Casimir bounds for spins 1 on a 6-site fragment of the triangular lattice

All 6 sites have spin s = 1. H = Σ J Sᵢ·Sⱼ over 7 bonds:
J = 1 on 1–2, 2–4, 2–5, 3–4, 3–6, 4–5, 4–6
Bound E₀, the lowest of its 729 energies, by splitting H into solvable pieces.

Bounds are rounded outwards (lower ones down, upper ones up). Gaps, the slack and its shares come from the printed numbers.

If H is a sum of pieces, E₀ is at least the sum of their lowest eigenvalues. S(A) sums the spins on the sites A, so S(A)² = Σ s(s+1) + 2Σ Sᵢ·Sⱼ. Two such spins of sizes a and b, coupled to c (written a ⊗ b → c), have S(A)·S(B) = [c(c+1) − a(a+1) − b(b+1)]/2. Images are under (3 6).

Minimizing each bond, E₀ ≥ −7×1×(1 + 1) = −14. That would need S₄·S(2,3,5,6) = −4×2 = −8, below its minimum −5.

A star is a site with some of its neighbours. A linear program shares the couplings among stars:
  S₂·S(1,4,5) ≥ −1×(3 + 1) = −4
  S₄·S(3,5,6) ≥ −1×(3 + 1) = −4
  S₃·S₆ ≥ −1×(1 + 1) = −2
So E₀ ≥ −4 − 4 − 2 = −10. No weights do better: ⟨Sᵢ·Sⱼ⟩ = −2 on 1–2, 3–6, 4–5; −1 on 2–4, 2–5, 3–4, 4–6 obeys all such inequalities at this energy. But it makes S(2,4,5)² = 6 + 2×(−2×1 − 2) = −2, below its minimum 0.

Adding triangles:
  0.5 S(2,4,5)² ≥ 0
  0.5 S(3,4,6)² ≥ 0
  S₁·S₂ ≥ −1×(1 + 1) = −2
Subtract the squares' s(s+1) terms, 3×2 = 6. So E₀ ≥ −2 − 6 = −8.

S(A)², S(B)² and S(A)·S(B) commute, so mixed pieces are solvable too, bonded or not:
  −(1/8) S(1,2)·S(3,4,6) + (1/8) S(3,4,6)² is least at 2 ⊗ 1 → 3: −(1/8)×2 + (1/8)×2 = 0
  (3/8) S₄·S(2,3,5,6) + (1/16) S(2,3,5,6)² is least at 1 ⊗ 3 → 2: (3/8)×(−4) + (1/16)×12 = −3/4
  (3/4) S₂·S(1,4,5) + (5/32) S(1,4,5)² is least at 1 ⊗ 2 → 1: (3/4)×(−3) + (5/32)×6 = −21/16
  −(1/4) S₅·S(1,3,6) + (1/16) S(1,3,6)² is least at 1 ⊗ 2 → 3: −(1/4)×2 + (1/16)×6 = −1/8
  (1/8) S₅·S(3,4,6) + (1/8) S(3,4,6)² is least at 1 ⊗ 1 → 0: (1/8)×(−2) + (1/8)×2 = 0
  −(3/16) S₁·S(4,5) + (3/32) S(4,5)² is least at 1 ⊗ 1 → 2: −(3/16)×1 + (3/32)×2 = 0
  (1/8) S₄·S(3,6) + (1/8) S(3,6)² is least at 1 ⊗ 1 → 0: (1/8)×(−2) + (1/8)×2 = 0
  (1/8) S₅·S(1,2) + (1/8) S(1,2)² is least at 1 ⊗ 1 → 0: (1/8)×(−2) + (1/8)×2 = 0
Pairs in several pieces get their full J: 3/4 + 1/4 = 1 on 1–2; 1/8 − 1/8 = 0 on 1–3, 2–3; 5/16 − 1/8 − 3/16 = 0 on 1–4; 5/16 + 1/8 − 3/16 − 1/4 = 0 on 1–5; 3/4 + 3/8 − 1/8 = 1 on 2–4; 3/4 + 2×1/8 = 1 on 2–5; 3/8 + 2×1/4 + 1/8 = 1 on 3–4; 2×1/8 − 1/4 = 0 on 3–5; 3×1/4 + 2×1/8 = 1 on 3–6; 3/8 + 5/16 + 3/16 + 1/8 = 1 on 4–5. Subtract the squares' s(s+1) terms, (75/32)×2 = 75/16. So E₀ ≥ −3/4 − 21/16 − 1/8 − 75/16 = −55/8.

Any state's mean energy bounds E₀ from above. A collinear state with 2, 3 down frustrates 4–5, 4–6 and gives −5×1 + 2×1 = −3. In a coupled state Sᵢ acts as gᵢS(A) (projection theorem), with g = 1 at first. Joining A to B adds the energy K times the product S(A)·S(B), where K = Σ J gᵢgⱼ over the bonds between them:
  S₁ with S₂, 1 ⊗ 1 → 0: product (0 − 2 − 2)/2 = −2, K = 1, energy −2.
  S₄ with S₅, 1 ⊗ 1 → 0: product (0 − 2 − 2)/2 = −2, K = 1, energy −2.
  S₃ with S₆, 1 ⊗ 1 → 0: product (0 − 2 − 2)/2 = −2, K = 1, energy −2.
So E₀ ≤ −3×2 = −6, with S = 0.

method | certified E₀ | relative gap to −6.4559
7 bonds | ≥ −14.0000 | 117%
+ 18 stars | ≥ −10.0000 | 55%
+ 2 triangles | ≥ −8.0000 | 24%
8 pieces as above | ≥ −6.8750 | 6.5%
best mixed pieces found (<0.1 s) | ≥ −6.8696 | 6.4%
SDP, ⟨O†O⟩ ≥ 0 for O linear in the spins (11 moments, <0.1 s) | ≥ −8.0001 | 24%
SDP, O quadratic (87 moments, <0.1 s) | ≥ −6.6209 | 2.6%
collinear | ≤ −3.0000 | 54%
coupled | ≤ −6.0000 | 7.1%
diagonalization (blocks ≤ 40, <0.1 s) | −6.4560 to −6.4559 | 0

Uncertified ⟨Sᵢ·Sⱼ⟩, averaged over images, in the ground state (coupled state in brackets): −1.712 (−2.000) on 1–2, −0.193 (0.000) on 2–4, −0.919 (0.000) on 2–5, −0.856 (0.000) on 3–4, −1.000 (−2.000) on 3–6, −0.919 (−2.000) on 4–5. The last split's slack, −6.4559 + 6.875 = 0.4191, divides among its pieces by how far their means in that state (from unrounded correlations) exceed their minima:
piece | mean | minimum | share with images
0.75 S₂·S(1,4,5) + (5/32) S(1,4,5)² | −1.21 | −1.3125 | 24%
−0.125 S(1,2)·S(3,4,6) + 0.125 S(3,4,6)² | 0.077 | 0 | 18%
0.375 S₄·S(2,3,5,6) + 0.0625 S(2,3,5,6)² | −0.696 | −0.75 | 13%
−0.1875 S₁·S(4,5) + (3/32) S(4,5)² | 0.048 | 0 | 11%
0.125 S₅·S(3,4,6) + 0.125 S(3,4,6)² | 0.039 | 0 | 9%
0.125 S₅·S(1,2) + 0.125 S(1,2)² | 0.039 | 0 | 9%
0.125 S₄·S(3,6) + 0.125 S(3,6)² | 0.036 | 0 | 9%
−0.25 S₅·S(1,3,6) + 0.0625 S(1,3,6)² | −0.101 | −0.125 | 6%
Rounding makes the shares total 99%.

Diagonalization finds S = 1 for the ground state, not the coupled state's 0. It puts other total spins, led by 0, above −6.1366, so at least 0.3193 higher.